One electron on the bare nuclei of C₄H₆O₂ (SMILES C/C=C/C(=O)O)

The 12 nuclei of C₄H₆O₂ are fixed by this idealized Z-matrix, in bohr and degrees:
C1
C2 C1 2.8
C3 C2 2.55 C1 124
C4 C3 2.8 C2 120 C1 180
O5 C4 2.3 C3 128 C2 0
O6 C4 2.55 C3 110 C2 180
H7 C1 2.05 C2 110 C3 −120
H8 C1 2.05 C2 110 C3 120
H9 C1 2.05 C2 112 C3 0
H10 C2 2.05 C1 116 H7 60
H11 C3 2.05 C2 122 C1 0
H12 O6 1.85 C4 104 C3 180
One nonrelativistic electron in ℝ³ has H = −½Δ − Σ Zᵢ/rᵢ in atomic units. We enclose the deepest levels of this ion, C₄H₆O₂⁴⁵⁺.

Bounds are rounded outwards (lower ones down, upper ones up). Percentages come from the printed numbers.

Near a nucleus Z, the other 11 attract by Φ + U₁ + U₂ + …, where the multipole Uₗ has the angular mean square (Mₗrˡ)²/(2l+1), so M₁ is the field. Its 1s level should be near e = −Z²/2 − Φ. Distances are shown rounded, but all sums use them unrounded.
C1: Φ = 6/2.8 + 6/4.73 + 6/7.28 + 8/8.31 + 8/9.11 + 3×1/2.05 + 1/4.13 + 1/5.23 + 1/10.6 ≈ 8.069, so e ≈ −26.069. The fields, 0.77 from C2, 0.27 from C3, 0.24 from H7, 0.24 from H8 and 7 more, combine to M₁ = 1.17; M₂ = 0.255 and M₃ = 0.211.
C2: Φ = 6/2.8 + 6/2.55 + 6/4.63 + 8/5.51 + 8/6.76 + 2×1/3.996 + 1/4.04 + 1/2.05 + 1/4.03 + 1/8.09 ≈ 10.034, so e ≈ −28.034. The fields, 0.92 from C3, 0.77 from C1, 0.28 from C4, 0.26 from O5 and 7 more, combine to M₁ = 0.921; M₂ = 0.564 and M₃ = 0.237.
C3: Φ = 6/4.73 + 6/2.55 + 6/2.8 + 8/4.59 + 8/4.38 + 2×1/6.04 + 1/4.998 + 1/3.99 + 1/2.05 + 1/5.94 ≈ 10.771, so e ≈ −28.771. The fields, 0.92 from C2, 0.77 from C4, 0.42 from O6, 0.38 from O5 and 7 more, combine to M₁ = 0.948; M₂ = 0.591 and M₃ = 0.242.
C4: Φ = 6/7.28 + 6/4.63 + 6/2.8 + 8/2.3 + 8/2.55 + 2×1/8.41 + 1/7.79 + 1/5.02 + 1/4.18 + 1/3.49 ≈ 11.969, so e ≈ −29.969. The fields, 1.5 from O5, 1.2 from O6, 0.77 from C3, 0.28 from C2 and 7 more, combine to M₁ = 0.250; M₂ = 0.816 and M₃ = 0.459.
O5: Φ = 6/8.31 + 6/5.51 + 6/4.59 + 6/2.3 + 8/4.24 + 2×1/9.21 + 1/9.27 + 1/4.97 + 1/6.32 + 1/4.22 ≈ 8.535, so e ≈ −40.535. The fields, 1.1 from C4, 0.44 from O6, 0.28 from C3, 0.20 from C2 and 7 more, combine to M₁ = 2.02; M₂ = 0.601 and M₃ = 0.224.
O6: Φ = 6/9.11 + 6/6.76 + 6/4.38 + 6/2.55 + 8/4.24 + 2×1/10.3 + 1/9.13 + 1/7.49 + 1/4.67 + 1/1.85 ≈ 8.344, so e ≈ −40.344. The fields, 0.92 from C4, 0.44 from O5, 0.31 from C3, 0.29 from H12 and 7 more, combine to M₁ = 1.74; M₂ = 0.465 and M₃ = 0.195.

Cutting space into disjoint balls and their exterior, with Neumann conditions, lowers every level. For a nucleus alone in a ball of radius d, the slopes of hydrogen's regular s and p solutions at Zd give floors, in units of Z²: O (d = 0.9) has its first two levels above −0.501×64 and −0.167×64; C (d = 0.8) has its first two levels above −0.509×36 and −0.193×36; H (d = 0.6) has no level under −2.557. In C4's ball the others attract by at most Σ Z/(distance − 0.8) ≈ 6/6.48 + 6/3.83 + 6/2 + 8/1.5 + 8/1.75 + 2×1/7.61 + 1/6.99 + 1/4.22 + 1/3.38 + 1/2.69, which rounds up to 16.8. The exterior's potential is harmonic, so it is lowest on some ball's surface. For each ball, here are that attraction, the floors under its first two levels, and the floor under the potential on its surface.
ball | others | first | second | surface
C1 | 10.6 | −29.0 | −17.6 | −18.1
C2 | 13.3 | −31.7 | −20.3 | −20.8
C3 | 14.3 | −32.7 | −21.3 | −21.8
C4 | 16.8 | −35.2 | −23.8 | −24.3
O5 | 11.6 | −43.7 | −22.3 | −20.5
O6 | 11.4 | −43.5 | −22.1 | −20.3
H12 (the worst H) | 13.8 | −16.4 | – | −15.5
So at most 6 levels lie under ρ = −24.3, set by C4's surface, and the ground energy is at least −43.7, against −1058 for the united atom.

With that count, Temple's lower bound lies about σ²/(−24.3 − e) under the energy of a trial function with variance σ². A plain 1s has σ² ≈ M₁²/Z² + 9M₂²/2Z⁴ + 45M₃²/Z⁶. The factor 1 + Σ Uₗ(1/(lZ²) + r/((l+1)Z)), over l ≤ L, cancels those multipoles and gains about 9M₁²/4Z⁴ + 15M₂²/2Z⁶ + 525M₃²/8Z⁸.
C1: σ² ≈ 1.17²/36 + 0.255²/288 + 0.211²/1037 ≈ 0.038, and with every remainder bounded it is at most 0.039, costing 0.039/1.77 = 0.022. Polarizing gains 0.0024 + 1.0×10⁻⁵ + 1.7×10⁻⁶, and leaves σ² ≤ 0.00050, 0.00013, 6.7×10⁻⁵ for L = 1, 2, 3.
C2: σ² ≈ 0.921²/36 + 0.564²/288 + 0.237²/1037 ≈ 0.025, and with every remainder bounded it is at most 0.025, costing 0.025/3.73 = 0.0067. Polarizing gains 0.0015 + 5.1×10⁻⁵ + 2.2×10⁻⁶, and leaves σ² ≤ 0.0014, 0.00011, 3.5×10⁻⁵ for L = 1, 2, 3.
C3: σ² ≈ 0.948²/36 + 0.591²/288 + 0.242²/1037 ≈ 0.026, and with every remainder bounded it is at most 0.027, costing 0.027/4.47 = 0.0060. Polarizing gains 0.0016 + 5.6×10⁻⁵ + 2.3×10⁻⁶, and leaves σ² ≤ 0.0014, 0.00011, 3.2×10⁻⁵ for L = 1, 2, 3.
C4: σ² ≈ 0.250²/36 + 0.816²/288 + 0.459²/1037 ≈ 0.0043, and with every remainder bounded it is at most 0.0045, costing 0.0045/5.67 = 0.00079. Polarizing gains 0.00011 + 0.00011 + 8.2×10⁻⁶, and leaves σ² ≤ 0.0027, 0.00028, 3.2×10⁻⁵ for L = 1, 2, 3.
O5: σ² ≈ 2.02²/64 + 0.601²/910 + 0.224²/5825 ≈ 0.064, and with every remainder bounded it is at most 0.064, costing 0.064/16.2 = 0.0040. Polarizing gains 0.0022 + 1.0×10⁻⁵ + 2.0×10⁻⁷, and leaves σ² ≤ 0.00061, 5.4×10⁻⁵, 4.1×10⁻⁵ for L = 1, 2, 3.
O6: σ² ≈ 1.74²/64 + 0.465²/910 + 0.195²/5825 ≈ 0.048, and with every remainder bounded it is at most 0.048, costing 0.048/16.0 = 0.0030. Polarizing gains 0.0017 + 6.2×10⁻⁶ + 1.5×10⁻⁷, and leaves σ² ≤ 0.00035, 3.2×10⁻⁵, 2.3×10⁻⁵ for L = 1, 2, 3.

Lehmann's method treats the 6 functions together: if (H−λ)(H−ρ) is negative on the span of m of them, m levels lie between λ and ρ. Terms between sites are bounded by Cauchy–Schwarz. This and Ritz's upper bounds take 0.9 s of interval arithmetic. The table has each level's enclosure without polarization, its widths before rounding as L grows, and the best enclosure.
level | near | L=0 | widths at L=1, 2, 3 | best | width/Φ
1 | O5 | [−40.5393, −40.5352] | 4×10⁻⁵, 3×10⁻⁶, 2×10⁻⁶ | [−40.537514, −40.537511] | 4×10⁻⁵%
2 | O6 | [−40.3474, −40.3443] | 2×10⁻⁵, 2×10⁻⁶, 1×10⁻⁶ | [−40.346026, −40.346024] | 2×10⁻⁵%
3 | C4 | [−29.96957, −29.96877] | 0.0005, 5×10⁻⁵, 7×10⁻⁶ | [−29.969009, −29.969001] | 7×10⁻⁵%
4 | C3 | [−28.7771, −28.7711] | 0.0003, 3×10⁻⁵, 8×10⁻⁶ | [−28.772730, −28.772721] | 8×10⁻⁵%
5 | C2 | [−28.0412, −28.0344] | 0.0004, 3×10⁻⁵, 1×10⁻⁵ | [−28.03602, −28.03600] | 0.0002%
6 | C1 | [−26.092, −26.069] | 0.0003, 7×10⁻⁵, 4×10⁻⁵ | [−26.07175, −26.07171] | 0.0005%

The O levels spread over at least 0.191, from O5 up to O6. The C levels spread over at least 3.89, from C4 up to C1. To more digits C1's e is in [−26.0693307, −26.0693306], so level 6 lies between 0.00237 and 0.00242 below it. The balls' −43.7 was 7.8% too low.